Landau levels with both Rashba and Dresselhaus coupling

An electron in the continuum plane has H = ½π² + (σ_xπ_y − σ_yπ_x) + 0.3(σ_xπ_x − σ_yπ_y) + 0.25σ_z, with π = p + 0.25(−y, x) for a field B = 0.5, Pauli matrices σ and ħ = m = e = 1. With n the Landau index, the parity (−1)ⁿσ_z is conserved. Enclose E, the lowest Landau level of parity −1.

Bounds, including intermediate ones, are rounded outwards (lower ones down, upper ones up). Relative gaps and percentages come from the printed numbers.

The state (n, σ_z) has energy ½(n + ½) + 0.25σ_z. The Rashba term joins (n, ↑) to (n + 1, ↓), with the squared element 2·0.5·1²(n + 1) = (n + 1). The Dresselhaus term joins (n, ↓) to (n + 1, ↑), with 0.09(n + 1). The sector is a chain with energies aᵢ and bonds bᵢ from i to i + 1:
i | n, spin | aᵢ | bᵢ²
0 | 0, ↓ | 0 | 0.09
1 | 1, ↑ | 1 | 2
2 | 2, ↓ | 1 | 0.27
3 | 3, ↑ | 2 | 4
4 | 4, ↓ | 2 | 0.45
5 | 5, ↑ | 3 | 6
6 | 6, ↓ | 3 | 0.63
7 | 7, ↑ | 4 | 8
8 | 8, ↓ | 4 | 0.81
9 | 9, ↑ | 5 | 10
10 | 10, ↓ | 5 | 0.99
11 | 11, ↑ | 6 | 12

Completing the square on the lowering operator leaves 0.25 + 0.25 − 2 = −1.5 for ↑ and 0.25 − 0.25 − 0.18 = −0.18 for ↓, so H ≥ −1.5.

Cutting the chain gives upper bounds. For lower bounds, Cauchy–Schwarz trades each bond b of the tail for shifts −w and −b²/w of its two sites. If the tail then stays above ε, there are at most as many levels below ε as negative pivots dᵢ = aᵢ − ε − bᵢ²/dᵢ₊₁.

Keep 5 sites, with w alternating between 0.28 and 2 from b₄ on. Site 5 becomes 3 − 2 − 0.45/0.28 ≥ −0.608, and site 6 becomes 3 − 0.28 − 6/2 ≥ −0.280. Every two sites these rise by 0.36 and 0. At ε = −0.633:
  d₄ = 2.633 − 0.28 ≈ 2.353
  d₃ = 2.633 − 4/2.353 ≈ 0.933
  d₂ = 1.633 − 0.27/0.933 ≈ 1.3436
  d₁ = 1.633 − 2/1.3436 ≈ 0.1445
  d₀ = 0.633 − 0.09/0.1445 ≈ 0.010
With no negative pivots, E ≥ −0.633. The plain cut at ε = −0.613 has
  d₄ = 2.613
  d₃ = 2.613 − 4/2.613 ≈ 1.0822
  d₂ = 1.613 − 0.27/1.0822 ≈ 1.3635
  d₁ = 1.613 − 2/1.3635 ≈ 0.1462
  d₀ = 0.613 − 0.09/0.1462 ≈ −0.0026
With one negative pivot, E ≤ −0.613.

Keep 10 sites, with w alternating between 2 and 0.22 from b₉ on. Site 10 becomes 5 − 0.22 − 10/2 ≥ −0.220000, and site 11 becomes 6 − 2 − 0.99/0.22 ≥ −0.500000. Every two sites these rise by 0 and 0.18. At ε = −0.629005:
  d₉ = 5.629005 − 2 ≈ 3.629005
  d₈ = 4.629005 − 0.81/3.629005 ≈ 4.4058033
  d₇ = 4.629005 − 8/4.4058033 ≈ 2.8132181
  d₆ = 3.629005 − 0.63/2.8132181 ≈ 3.40506218
  d₅ = 3.629005 − 6/3.40506218 ≈ 1.86692264
  d₄ = 2.629005 − 0.45/1.86692264 ≈ 2.387966625
  d₃ = 2.629005 − 4/2.387966625 ≈ 0.953939713
  d₂ = 1.629005 − 0.27/0.953939713 ≈ 1.34596825
  d₁ = 1.629005 − 2/1.34596825 ≈ 0.1430858
  d₀ = 0.629005 − 0.09/0.1430858 ≈ 0.000012
With no negative pivots, E ≥ −0.629005. The plain cut at ε = −0.628990 has
  d₉ = 5.62899
  d₈ = 4.62899 − 0.81/5.63 ≈ 4.4851
  d₇ = 4.62899 − 8/4.4851 ≈ 2.8453
  d₆ = 3.62899 − 0.63/2.8453 ≈ 3.4076
  d₅ = 3.62899 − 6/3.4076 ≈ 1.8682
  d₄ = 2.62899 − 0.45/1.8682 ≈ 2.38812
  d₃ = 2.62899 − 4/2.38812 ≈ 0.95403
  d₂ = 1.62899 − 0.27/0.95403 ≈ 1.34598
  d₁ = 1.62899 − 2/1.34598 ≈ 0.143084
  d₀ = 0.62899 − 0.09/0.143084 ≈ −0.000011
With one negative pivot, E ≤ −0.628990.

In exact arithmetic, with gaps relative to the cyclotron energy 0.5:
sites | first w | lower | upper | relative gap | seconds
1 | 1.1 | −1.2 | 0.1 | 2.6 | 0.02
2 | 2 | −1.1 | 0.0 | 2.2 | 0.04
3 | 0.4 | −0.69 | −0.50 | 0.38 | 0.03
4 | 2 | −0.69 | −0.54 | 0.30 | 0.03
5 | 0.28 | −0.633 | −0.613 | 0.040 | 0.03
6 | 2 | −0.632 | −0.620 | 0.024 | 0.04
8 | 2 | −0.62909 | −0.62856 | 0.0011 | 0.04
10 | 2 | −0.629005 | −0.628990 | 3.0e-5 | 0.04
12 | 2 | −0.62900253 | −0.62900231 | 4.4e-7 | 0.04
15 | 0.21 | −0.62900250692 | −0.62900250683 | 1.8e-10 | 0.04

The eigenstate's weights on sites 0 to 9 are about 0.0775, 0.3406, 0.3761, 0.1116, 0.0783, 0.0101, 0.0052, 4.2e-4, 1.7e-4 and 9.6e-6 (uncertified). The unrounded weights of all sites give ⟨σ_z⟩ ≈ −0.074. Second-order perturbation theory from site 0 gives 0 − 0.09/1 ≈ −0.090, which is above the best upper bound by 108% of 0.5.

The first three levels of each parity:
parity | level | lower | upper
+1 | 1 | −0.66229 | −0.66228
+1 | 2 | −0.30283 | −0.30282
+1 | 3 | 0.16418 | 0.16419
−1 | 1 | −0.62901 | −0.62900
−1 | 2 | −0.16413 | −0.16412
−1 | 3 | 0.09172 | 0.09173
The ground level has parity +1, and the first gap lies between 0.03327 and 0.03329, against 0.5 without spin–orbit coupling.